A spin glass with unequal bonds on the square-kagome lattice, repeating every 24 sites

The infinite square-kagome lattice has sites (−1,−1), (1,−1), (−1,1), (1,1) of type A and (3,0), (0,3) of type B, repeated with periods (6,0) and (0,6), with metric R² = x² + y². Spins σ = ±1 have H = −Σ J σσ′, with bonds on the pairs at R² = 4 and those at 5. The couplings have periods (12,0) and (0,12). A cell's sites are a (−1,−1), b (1,−1), c (5,−1), d (7,−1), e (3,0), f (9,0), g (−1,1), h (1,1), i (5,1), j (7,1), k (0,3), l (6,3), m (−1,5), n (1,5), o (5,5), p (7,5), q (3,6), r (9,6), s (−1,7), t (1,7), u (5,7), v (7,7), w (0,9), x (6,9). Two letters name a bond, which may cross into the next cell. Unless listed, J = 1.

Sample 1: J = −1 on bh, oq, pr, rs, rv, tw; J = −2 on lp, nq; J = 2 on ij, pv, qt, vx; J = −3 on af, cd, cx, df, fj, st; J = 3 on dj, dx, hk, lo, mr, nt, qu.
Sample 2: J = −1 on ab, ag, be, bh, bw, dj, dx, il, km, ou, pv, rv, sw; J = −2 on ms; J = 2 on ce, ei, nt, oq, rs; J = −3 on cd, df, eh, fj, jl, qt, st, vx; J = 3 on aw, kn, lp, mn, pr, tw.
Sample 3: J = −1 on df, dx, ei, uv; J = −2 on fj, st, tw; J = 2 on ag, aw, cx, jl, lo, qu; J = −3 on gh, ux; J = 3 on ab, bw, cd, dj, hk, ij, ms, ou, rs.
Sample 4: J = −1 on ab, ag, bw, ci, fg, gk, ms, nt, ou, rv; J = −2 on pv, uv; J = 2 on af, df, dj, hk, kn, sw; J = −3 on cd, eh, mr, pr, ux, vx; J = 3 on be, bh, fj, ij, il, lo, nq, oq, qt, rs.

Bound each sample's ground-state energy per cell, E₀, over all configurations of the infinite lattice.

Per cell, E = −S + 2W, where S is the sum of the strengths |J|, and W is that sum over the broken (positive) terms. A loop with a negative product of J is frustrated: it must break a bond. If such loops are weighted so that those through each term add to at most its strength, their total weight is at most W. Those tried here repeat no letter, and loops must close in the infinite lattice.

Sample 1 has S = 80. Its shortest candidates have 3 terms (afg, beh, lop, mrs, nqt, oqu), and the best weights give W ≥ 7. Breaking ag, be, ms, nq, op, oq in every cell would pay for these, but gives cdji no break. Allowing up to 4, 5 terms (9, 19 candidates) gives 8, 9.
The certificate puts weight 2 on nqt; 1 on afg, beh, lop, mrs, oqu, cdji, cdjie. So E₀ ≥ −80 + 2·9 = −62.
Setting σ = −1 only on c, f, p, q, s, u, v, w, x, and reversing all spins with each step of (0,12), breaks bh, ce, ci, fg, ms, op, ou, qt, so W = 9 and E₀ = −62. The shortest loops proved 78% of W.

Sample 2 has S = 82. Its shortest candidates have 3 terms (afg, beh, dfj, kmn, mrs, nqt, oqu, uvx), and the best weights give W ≥ 8. Breaking af, be, dj, km, mr, nq, ou, uv in every cell would pay for these, but gives abhg no break. Allowing up to 4, 5, 6, 7, 8, 9, 10 terms (9, 17, 29, 37, 43, 59, 119 candidates) gives 8, 9, 10, 10, 10, 10, 11.
The certificate puts weight 1 on dfj, kmn, mrs, nqt, oqu, uvx; 1/2 on afg, beh, abhg, cdfji, cdfjie, cdfjli, afdxvrsw, ehkntqoli, becxvpoqtw, fgkntsrplj. So E₀ ≥ −82 + 2·11 = −60.
Setting σ = −1 only on b, c, e, f, i, l, o, p, q, r, s, x, and reversing all spins with each step of (12,0), breaks ag, be, dj, ij, il, km, nq, qu, rs, ux, so W = 11 and E₀ = −60. The shortest loops proved 73% of W.

Sample 3 has S = 79. Its shortest candidates have 3 terms (cdx, cei, ghk), and the best weights give W ≥ 3. Breaking ce, dx, gk in every cell would pay for these, but gives abhg no break. Allowing up to 4, 5, 6 terms (6, 19, 38 candidates) gives 6, 17/2, 9.
The certificate puts weight 1 on cdx, cei, ghk, abhg, abehg, kmstn, mnqts, oprvu, louxvp. So E₀ ≥ −79 + 2·9 = −61.
Setting σ = −1 only on a, b, f, g, t, x, and reversing all spins with each step of (0,12), breaks be, bh, dx, ei, gk, nt, qt, uv, vx, so W = 9 and E₀ = −61. The shortest loops proved 33% of W. A ground state can break terms with spare strength only at zero density, and here these are ab, af, aw, bw, cd, cx, df, dj, fg, fj, hk, ij, il, jl, lo, mr, ms, oq, ou, qu, rs, sw, tw, ux.

Sample 4 has S = 88. Its shortest candidates have 3 terms (beh, cdx, cei, ghk, nqt, oqu, prv, uvx), and the best weights give W ≥ 11. Breaking be, ce, cx, gh, nt, ou, rv, uv in every cell would pay for these, but gives abhkg no break. Allowing up to 4, 5, 6, 7 terms (9, 15, 29, 39 candidates) gives 11, 12, 25/2, 13.
The certificate puts weight 3 on beh; 2 on uvx; 1 on cdx, cei, ghk, nqt, oqu, prv, kmstqn, mnqtwsr. So E₀ ≥ −88 + 2·13 = −62.
Setting σ = +1 only on b, c, e, g, r, s, t, u, v, w, and reversing all spins with each step of (0,12), breaks bh, dx, ei, gh, qt, qu, rv, uv, so W = 13 and E₀ = −62. The shortest loops proved 85% of W.

All this took 0.4 s, with the cell's loops already listed.